Bounding an observable with 2-RDM conditions: 8 electrons in 6 orbitals of the molecule O[SeH](O)O with its Se–O4 bond stretched to 2.50 Å

The molecule H₄O₃Se (SMILES O[SeH](O)O, with its heavy atoms numbered from the left), with its Se–O4 bond stretched from 1.87 to 2.50 Å. Bond lengths in Å: Se–O3 1.96; O4–H8 0.96. We keep 8 electrons in 6 localized RHF/def2-SVP orbitals, and freeze the other 54. Filled in the mean field: 1 = σ(O4–H8), 2 = σ(Se–O3), 3 = p(O4), 4 = σ(Se–O4). Empty: 5 = σ*(O3–Se–O4), 6 = σ*(O4–H8).

H = Σ h_pq E_pq + ½ Σ (pq|rs)(E_pq E_rs − δ_qr E_ps), where E_pq = a_p†a_q + b_p†b_q, and a and b annihilate up and down electrons. Our bounds are for this finite model, defined by these rounded integrals, with h_pq = h_qp, (pq|rs) = (qp|rs) = (rs|pq) and all others zero. Repulsion integrals under 10 were replaced by their mean field. All energies are in millihartree.
h11 = −4181, h22 = −2395, h33 = −3758, h44 = −3600, h55 = −2277, h66 = −2859, h12 = 9, h14 = −250, h15 = −58, h16 = −632, h23 = −4, h24 = −37, h25 = 90, h35 = −11, h45 = 615, h46 = −89, h56 = −4
(11|11) = 835, (11|22) = 133, (11|33) = 633, (11|44) = 536, (11|55) = 264, (11|66) = 707, (22|22) = 709, (22|33) = 142, (22|44) = 180, (22|55) = 421, (22|66) = 128, (33|33) = 746, (33|44) = 586, (33|55) = 289, (33|66) = 557, (44|44) = 621, (44|55) = 333, (44|66) = 478, (55|55) = 389, (55|66) = 245, (66|66) = 670
(13|13) = 57, (14|14) = 40, (15|15) = 12, (16|16) = 178, (25|25) = 109, (34|34) = 39, (36|36) = 26, (45|45) = 93, (46|46) = 21
(11|12) = −14, (11|14) = 37, (11|15) = 29, (11|16) = 93, (11|24) = 18, (11|25) = −36, (11|45) = −150, (11|46) = 24, (11|56) = 11, (22|15) = −14, (22|24) = 13, (22|25) = 143, (22|45) = 71, (33|14) = 24, (33|15) = 22, (33|16) = 165, (33|24) = 19, (33|25) = −40, (33|35) = 11, (33|45) = −165, (33|46) = 12, (33|56) = 14, (44|14) = 40, (44|16) = 131, (44|24) = 12, (44|25) = −48, (44|45) = −138, (44|46) = 18, (55|15) = −10, (55|16) = 48, (55|25) = 16, (55|45) = 16, (66|12) = −12, (66|14) = 26, (66|15) = 23, (66|16) = 35, (66|24) = 15, (66|25) = −33, (66|45) = −129, (66|46) = 18
(13|34) = 17, (13|36) = 30, (14|15) = −17, (14|45) = −13, (14|46) = 23, (14|56) = −12, (15|45) = −11, (15|46) = −10, (16|45) = −57, (24|25) = 20, (24|45) = −14, (34|35) = −16, (46|56) = −10

We want two-sided bounds on A = m1m4, a charge correlation of σ(O4–H8) and σ(Se–O4), in the lowest singlet. Which conditions matter for it? The variational 2-RDM (two-electron reduced density matrix) lower bound, or bootstrap, is a semidefinite program. Its unknowns are the one- and two-body moments (expectation values), and it minimizes ⟨H⟩ under conditions that the true state meets. The moments that it finds, the minimizer, need not be those of any state. They can be taken real, and averaged over spin rotations. We start with the sum rules ⟨N⟩ = 8, ⟨E_pq N⟩ = 8⟨E_pq⟩ and ⟨S²⟩ = 0, and with ⟨O†O⟩ ≥ 0 for every O that removes two electrons (the P condition), adds two (Q) or moves one (G). To bound A, we minimize ⟨A⟩ or ⟨−A⟩ instead, with the ceiling ⟨H⟩ ≤ −16429.66, which is just above the energy of the trial state. At each step we try further conditions, going on to larger ones, up to a limit, if none gains much. We shortlist them by their results, and from that list keep the cheapest that narrows the range at least half as much as the best. Tables also give the gain in the energy bound.

For orbital 1, say, α1 = a1†a1, β1 = b1†b1, α1′ = 1 − α1, n1 = E11, m1 = 2 − n1, S1 is its spin, and z1, s1 and d1 project on zero, single and double occupation. A configuration lists the number of electrons in each orbital. We compare with a trial state, here the lowest singlet eigenvector, at −16429.668. Its main configurations, with their weights rounded down, are 222200 96.7%, 222020 1.0%, 022202 0.69%, 202220 0.57%, 122111 0.35%, 222110 0.29%. Numbers are computed in floating point unless they are called proved. Proved bounds are rounded outwards. Unproved energies and gains can be off by 1 in their last digit, as we round them so that they add up. Working uses the printed numbers, an expectation value given without working uses the unrounded moments, and a 0 may be a small number rounded.

The trial state has ⟨A⟩ = 0.00514. Adding λA to H, made Hermitian, would change its energy by λ⟨A⟩ − ½χλ² to second order, with χ = 0.00781 per hartree. So actual states with a small extra energy g can shift ⟨A⟩ by about √(2χg). P, Q and G bound the energy by −16431.003, which is g = 1.343 below the ceiling, and that suggests a range of ±0.00458. Diagonalizing H + λA for all λ shows that actual singlet states within that g shift it by −0.00353 and +0.00569 at most.

Step 1. The range is 0.00195 to 0.02460, a width of 0.02265. We always look at the end that is further from the trial state's value. Here that is the upper end, the minimizer of ⟨−A⟩. We show a few of the moments, rounded, in units of 10⁻⁴. We mostly pick ones that differ a lot from the trial state's, or that A or a test below depends on.
moment | meaning | trial state | minimizer
d6 | σ*(O4–H8) doubly occupied | 75 | 93
m1m4 | holes in σ(O4–H8) times holes in σ(Se–O4) | 51 | 246
m4n6 | holes in σ(Se–O4) times electrons in σ*(O4–H8) | 49 | 253
n5n6 | electrons in σ*(O3–Se–O4) times electrons in σ*(O4–H8) | 44 | 274
S4·S6 | spin correlation of σ(Se–O4) and σ*(O4–H8) | 7 | 30
S5·S6 | spin correlation of σ*(O3–Se–O4) and σ*(O4–H8) | −11 | −31
E61² | a pair from σ(O4–H8) to σ*(O4–H8) | −1664 | −1801
Against the trial state, the minimizer changes the terms of H that move no electrons by +8.48. Among the others, it saves most on moving a pair from σ(O4–H8) to σ*(O4–H8) (−2.43), then two electrons from σ(O4–H8) and σ(Se–O4) to σ*(O3–Se–O4) and σ*(O4–H8) (−1.96), then a pair from σ(Se–O4) to σ*(O3–Se–O4) (−1.45).
With K = n5 + n6 electrons excited, ⟨K(K − 1)⟩/⟨K⟩ would be 1 for double excitations alone. It is 0.97 in the trial state and 1.54 in the minimizer, whose excitations come in larger bunches.

To find the numbered tests, we scan thousands of simple inequalities at the minimizer, and pick a few that it breaks, favouring short ones with a large estimated gain.

(1) The spin of σ(Se–O4) can couple to σ*(O4–H8) only while that holds one electron, and S4·S6 is −¾ in a singlet and ¼ in a triplet. So S4·S6 ≤ ¼ s6.
⟨¼ s6 − S4·S6⟩ = ¼(43) − 30 = −19.25, which is impossible. The trial state gives 2.3.

Erdahl's T2 condition is ⟨O†O + OO†⟩ ≥ 0 for any sum O of products of a creator followed by two annihilators. The three-body terms cancel.
(2) This tests the amplitude for moving two electrons from σ(O4–H8) and σ*(O3–Se–O4) to σ(Se–O4) and σ*(O4–H8) with the T2 operators u = b6†a5a6, v = b1†a4a6 and w = b4†a1a6, writing (u,v) for ⟨u†v + vu†⟩.
(u,u) = ⟨α5α6β6′ + α5′α6′β6⟩ = ⟨β6 + α5α6 − α5β6 − α6β6⟩ = 115 + 58 − 79 − 93 = 1
(v,v) = ⟨β1′α4α6 + β1α4′α6′⟩ = ⟨α4′ − β1′α4′ + β1′α6 − α4′α6⟩ = 187 − 74 + 87 − 53 = 147
(w,w) = ⟨α1β4′α6 + α1′β4α6′⟩ = ⟨α1′ − α1′β4′ − α1′α6 + β4′α6⟩ = 114 − 74 − 108 + 73 = 5
(u,v) = ⟨−a4†b6†b1a5⟩ = 52
(u,w) = ⟨−a1†b6†b4a5⟩ = −21
(v,w) = ⟨−a4†b4†b1a1⟩ = −25
For O = 3u − v + w, (O,O) = 9(1) + 147 + 5 − 6(52) + 6(−21) − 2(−25) = −227, which is impossible. The trial state gives 48.

(3) The spin of σ*(O4–H8) can't pair fully with σ(O4–H8) and σ*(O3–Se–O4) at once. They have spin j ≤ 1, and its product with a spin ½ is at least −(j + 1)/2. So S6·(S1 + S5) ≥ −s6.
⟨s6 + S1·S6 + S5·S6⟩ = 43 + (−31) + (−31) = −19, which is impossible. The trial state gives 2.4.

T1 is like T2, but for products of three annihilators. T2′ extends T2 by letting each of its two squares add its own single annihilators, on any of the same orbitals, to O. Braces limit O to some orbitals. Three sets in braces give the orbitals for each of O's three factors. We can ask that a few orbitals have a positive reduced density matrix, with only the electron numbers and spins that the other orbitals can complete. Its higher moments are new unknowns, shared with any other condition on those orbitals. The Brillouin conditions are ⟨[H, E_pq]⟩ = 0, which holds in any eigenstate.
A condition's cost is its number of Lagrange multipliers: one for an equation or inequality, and r(r + 1)/2 for each spin block with r rows, which makes 2034 for P, Q and G.
To search for good orbitals for a type of condition, we estimate the gains of many choices for the end that we look at, solve with up to three of the most promising, and list the best for that end. Other candidates may just take the orbitals of a numbered test. In all we solve with 17 conditions, and list 10.
condition | cost | energy gain | least ⟨A⟩ | greatest ⟨A⟩ | width
(1) alone | 1 | 0.048 | 0.00197 | 0.02290 | 0.02093
(2) alone | 1 | 0.021 | 0.00195 | 0.02009 | 0.01814
(2) with any coefficients | 6 | 0.097 | 0.00197 | 0.01958 | 0.01761
density matrix of {4,6} | 15 | 0.064 | 0.00199 | 0.02273 | 0.02074
Brillouin conditions | 15 | 0.000 | 0.00201 | 0.02453 | 0.02252
T1 on {1,4,6} | 37 | 0.096 | 0.00197 | 0.02256 | 0.02059
(3) for every choice of orbitals | 60 | 0.049 | 0.00201 | 0.02252 | 0.02051
T2′ on {4,6} | 81 | 0.032 | 0.00196 | 0.02306 | 0.02110
T1 on {6}{1,4,5}{1,4,5,6} | 84 | 0.182 | 0.00202 | 0.02031 | 0.01829
density matrix of {1,5,6} | 91 | 0.489 | 0.00233 | 0.01306 | 0.01073
The Brillouin conditions close 0% of the energy gap, and 1% of the range. We keep the density matrix of {1,5,6}.

Step 2. We look at the upper end, the minimizer of ⟨−A⟩.
moment | meaning | trial state | minimizer
m1m4 | holes in σ(O4–H8) times holes in σ(Se–O4) | 51 | 131
m4n5 | holes in σ(Se–O4) times electrons in σ*(O3–Se–O4) | 539 | 615
m4n6 | holes in σ(Se–O4) times electrons in σ*(O4–H8) | 49 | 141
n5n6 | electrons in σ*(O3–Se–O4) times electrons in σ*(O4–H8) | 44 | 144
E61E54 | electrons from σ(O4–H8) to σ*(O4–H8) and from σ(Se–O4) to σ*(O3–Se–O4) | 1110 | 1376
⟨K(K − 1)⟩/⟨K⟩ is 1.19, against 0.97 in the trial state.

(4) This tests the amplitude for moving a pair from σ(Se–O3) to σ*(O3–Se–O4) with the T1 operators u = a4a5b5, v = b1a5a6 and w = a2b2a4.
(u,u) = ⟨α4α5β5 + α4′α5′β5′⟩ = ⟨α4′ − α4′α5 − α4′β5 + α5β5⟩ = 175 − 173 − 134 + 198 = 66
(v,v) = ⟨β1α5α6 + β1′α5′α6′⟩ = ⟨β1′ − β1′α5 − β1′α6 + α5α6⟩ = 113 − 37 − 82 + 32 = 26
(w,w) = ⟨α2β2α4 + α2′β2′α4′⟩ = ⟨1 − α2′ − β2′ − α4′ + α2′β2′ + α2′α4′ + β2′α4′⟩ = 10000 − 66 − 66 − 175 + 61 + 4 + 5 = 9763
(u,v) = ⟨−a6†b1†b5a4⟩ = −23
(u,w) = ⟨a5†b5†b2a2⟩ = −771
(v,w) = 0
For O = 13u + 9v + w, (O,O) = 169(66) + 81(26) + 9763 + 234(−23) + 26(−771) + 18(0) = −2405, which is impossible. The trial state gives 1699.

(5) This tests the amplitude for moving two electrons from σ(Se–O4) and σ*(O3–Se–O4) to σ(O4–H8) and σ*(O4–H8) with the T2 operators u = b5†a1a6, v = b1†a1a4 and w = b4†a4a6.
(u,u) = ⟨α1β5′α6 + α1′β5α6′⟩ = ⟨α6 + α1′β5 − α1′α6 − β5α6⟩ = 116 + 37 − 106 − 40 = 7
(v,v) = ⟨α1β1′α4 + α1′β1α4′⟩ = ⟨β1′ − α1′β1′ + α1′α4′ − β1′α4′⟩ = 113 − 80 + 27 − 38 = 22
(w,w) = ⟨α4β4′α6 + α4′β4α6′⟩ = ⟨α4′ − α4′β4′ − α4′α6 + β4′α6⟩ = 175 − 128 − 33 + 38 = 52
(u,v) = ⟨−a6†b1†b5a4⟩ = −23
(u,w) = ⟨−a4†b5†b4a1⟩ = 10
(v,w) = ⟨a6†b1†b4a1⟩ = 8
For O = 3u + 2v − w, (O,O) = 9(7) + 4(22) + 52 + 12(−23) − 6(10) − 4(8) = −165, which is impossible. The trial state gives 56.

Doublet or quartet limits O to that spin.
We solve with 14 conditions, and list 9.
condition | cost | energy gain | least ⟨A⟩ | greatest ⟨A⟩ | width
(4) alone | 1 | 0.000 | 0.00233 | 0.01254 | 0.01021
(5) alone | 1 | 0.000 | 0.00233 | 0.01220 | 0.00987
(4) with any coefficients | 6 | 0.000 | 0.00233 | 0.01253 | 0.01020
(5) with any coefficients | 6 | 0.000 | 0.00233 | 0.01216 | 0.00983
Brillouin conditions | 15 | 0.002 | 0.00239 | 0.01305 | 0.01066
T2 on {3,5} | 39 | 0.010 | 0.00238 | 0.01306 | 0.01068
quartet T2 on {1,2,4,5}†{1,5,6}{4,5,6} | 300 | 0.323 | 0.00270 | 0.00962 | 0.00692
density matrix of {1,4,5,6} | 507 | 0.626 | 0.00346 | 0.00743 | 0.00397
T2 on {1,4}†{1,4,5}{1,4,5,6} | 543 | 0.123 | 0.00243 | 0.01131 | 0.00888
We keep quartet T2 on {1,2,4,5}†{1,5,6}{4,5,6}.

Step 3. We look at the upper end, the minimizer of ⟨−A⟩. The unit is now 10⁻⁵.
moment | meaning | trial state | minimizer
m4 | holes in σ(Se–O4) | 3056 | 3551
n5 | electrons in σ*(O3–Se–O4) | 4399 | 5000
z3 | p(O4) empty | 25 | 51
m1m4 | holes in σ(O4–H8) times holes in σ(Se–O4) | 514 | 962
E61E54 | electrons from σ(O4–H8) to σ*(O4–H8) and from σ(Se–O4) to σ*(O3–Se–O4) | 11096 | 13234

(6) The spin of p(O4) can't pair fully with σ(O4–H8) and σ*(O3–Se–O4) at once. They have spin j ≤ 1. So S3·(S1 + S5) ≥ −s3.
⟨s3 + S1·S3 + S3·S5⟩ = 12 + 1 + (−21) = −8, which is impossible. The trial state gives 0.

(7) X = β3′ + α5 − α3′ takes integer values, so X(X − 1) ≥ 0.
⟨½X(X − 1)⟩ = ⟨α3′ − α3′β3′ − α3′α5 + β3′α5⟩ = 57 − 51 − 31 + 17 = −8, which is impossible. The trial state gives 0.

We solve with 21 conditions, and list 10. From a long list like this one we also drop some at random, but never the best of all for that end.
condition | cost | energy gain | least ⟨A⟩ | greatest ⟨A⟩ | width
(7) alone | 1 | 0.013 | 0.00272 | 0.00956 | 0.00684
Brillouin conditions | 15 | 0.000 | 0.00278 | 0.00954 | 0.00676
(6) for every choice of orbitals | 60 | 0.009 | 0.00272 | 0.00958 | 0.00686
quartet T2 on {1,4,5,6} | 300 | 0.050 | 0.00280 | 0.00930 | 0.00650
doublet T1 on {1,2,4,5,6} | 820 | 0.088 | 0.00289 | 0.00924 | 0.00635
T1 on {1,2,4,5,6} | 875 | 0.088 | 0.00289 | 0.00924 | 0.00635
density matrices of {1,2,3,5} and {1,4,5,6} | 1014 | 0.358 | 0.00367 | 0.00712 | 0.00345
T2 on {1,2,4,5}†{1,6}{1,2,4,5} | 2236 | 0.072 | 0.00282 | 0.00908 | 0.00626
all of T1 | 2695 | 0.176 | 0.00308 | 0.00872 | 0.00564
T2′ on {1,2,4,5,6}†{1,2,4}{1,5,6} | 5380 | 0.240 | 0.00311 | 0.00817 | 0.00506
We keep the density matrices of {1,2,3,5} and {1,4,5,6}.

For comparison, we add whole conditions to P, Q and G in place of ours.
condition | cost | energy gap | width | width with the Brillouin conditions too
all of T1 | 2695 | 0.597 | 0.00907 | 0.00891
all of T2′ | 30201 | 0.015 | 0.00137 | 0.00133

For the conditions that we kept, the Lagrange multipliers write A and −A as constants plus terms with nonnegative expectation values (sum-of-squares certificates, too long to print). Rounding them and the trial state, checking in exact arithmetic and rounding the result outwards proves 0.00367 ≤ ⟨A⟩ ≤ 0.00712.